Lowest energy at 5/2 flux quanta per cell in a rectangular lattice with plane group p2mm

A spinless charge in the infinite plane has H = (−i∇ − A)² + V, with

V = −0.3 C₁ + 0.3 C₂
C₁ = cos x
C₂ = cos x cos y

The coordinates are the phases bᵢ·r of the cell's reciprocal basis, so ∇² = ∂x² + 1.5∂y², with energies in units of ħ²b₁²/2m. Reciprocal vectors G = (h, j) have integer entries, and |G|² = h² + 1.5j². Lengths are in units of 1/b₁. The field B = curl A is uniform, and B times the cell's area is 2π × 5/2. Bound the bottom E₀ of the spectrum.

Bounds are rounded outwards (lower ones down, upper ones up) unless marked ≈, and the factors exp(−X/2) and √(1 − exp(−X)) below are rounded up. Percentages come from the printed numbers.

The cell's area is 4π²/√1.5, so B ≈ 0.4873105, and without V the Landau levels are (2n + 1)B. Term by term, V ≥ v = −(0.3×1 + 0.3×1) = −0.6. Hence E₀ ≥ B + v ≥ −0.113. By the diamagnetic inequality, E₀ is also at least its value with no field, which plane waves put above −0.054. To mix the two, let K = (−i∇ − A)² ≥ B and write H = 0.7K + (0.3K + V). The bracket is at least the bottom of −0.3∇² + V, which plane waves put above −0.159. So E₀ ≥ 0.7B − 0.159 ≥ 0.182, better than either.

Let P project on the lowest Landau level. It turns a wave exp(iG·r) into exp(−X/2) times a unitary, with X = |G|²/2B. These are the waves of V and V²:

wave | G² | sum of coefficients' sizes ≤ | X | exp(−X/2) ≤
C₁ | 1 | 1 | 1.026 | 0.599
C₂ | 2.5 | 1 | 2.565 | 0.278
C₃ = cos y | 1.5 | 1 | 1.54 | 0.464
C₄ = cos 2x | 4 | 1 | 4.10 | 0.129
C₅ = cos 2x cos y | 5.5 | 1 | 5.64 | 0.060
C₆ = cos 2y | 6 | 1 | 6.156 | 0.047
C₇ = cos 2x cos 2y | 10 | 1 | 10.3 | 0.006

So ‖PVP‖ ≤ 0.3×0.599 + 0.3×0.278 = 0.2631. Each wave leaks out of the level with amplitude √(1 − exp(−X)), so the squared coupling to higher levels is at most (0.3×0.801 + 0.3×0.961)² ≤ 0.280. It's also at most ‖PV²P‖, and
V² = 0.0675 − 0.09 C₃ + 0.0675 C₄ − 0.09 C₅ + 0.0225 C₆ + 0.0225 C₇
makes that at most 0.0675 + 0.09×0.464 + 0.0675×0.129 + 0.09×0.06 + 0.0225×0.047 + 0.0225×0.006 ≤ 0.125. The two blocks of H are at least B − 0.2631 ≥ 0.2242 and 3B + v ≥ 0.8619. The 2×2 matrix with that diagonal and squared coupling 0.125 gives E₀ ≥ 0.066, which is no improvement. From above, the level's Gaussian state damps each wave by exp(−X). Centred at (0, 1)π, where C₁ ≈ 1.00 and C₂ ≈ −1.00, it gives E₀ ≤ 0.357.

The unitaries for (1, 0) and (0, 1) commute up to exp(±2πi × 2/5), so they reduce to 5×5 clock and shift matrices, times phases exp(iθ₁) and exp(iθ₂). Now let P keep N levels. At each θ, Ritz's method gives an upper bound. Any E < (2N + 1)B + v is a lower one if no eigenvalue falls below it on subtracting [PV²P − (PVP)²]/[(2N + 1)B + v − E] (Schur). The best state's energy is stationary in θ, so a grid of half-spacing δ misses it by at most ½Σ|V(G)|(|h| + |j|)²δ² ≈ 0.750δ², an allowance that the lower bounds include.

N | (2N + 1)B + v | E₀ ≥ | E₀ ≤ | width/(B − E₀) | allowance for θ | time
1 | 0.86 | 0.227 | 0.307 | 39% | 0.00091 | 0.1 s
2 | 1.84 | 0.271 | 0.301 | 15% | 0.00010 | 0.2 s
4 | 3.79 | 0.2806 | 0.2824 | 0.87% | 1.1×10⁻⁵ | 0.9 s
8 | 7.68 | 0.281136 | 0.281165 | 0.014% | 1.1×10⁻⁵ | 1.7 s
20 | 19.38 | 0.281139 | 0.281151 | 0.0058% | 1.1×10⁻⁵ | 8.7 s

So 0.281139 ≤ E₀ ≤ 0.281151, and the lattice lowers the energy by between 0.206159 and 0.206172. The lowest level's upper bound alone finds 87% of the proved 0.206159. At other fields:

flux quanta | B | E₀ | B − E₀
0 | 0 | [−0.054, −0.053] | [0.053, 0.054]
2 | 0.3898 | [0.203, 0.205] | [0.184, 0.187]
5/2 | 0.4873105 | [0.281139, 0.281151] | [0.206159, 0.206172]
6 | 1.1695 | [0.848, 0.850] | [0.319, 0.322]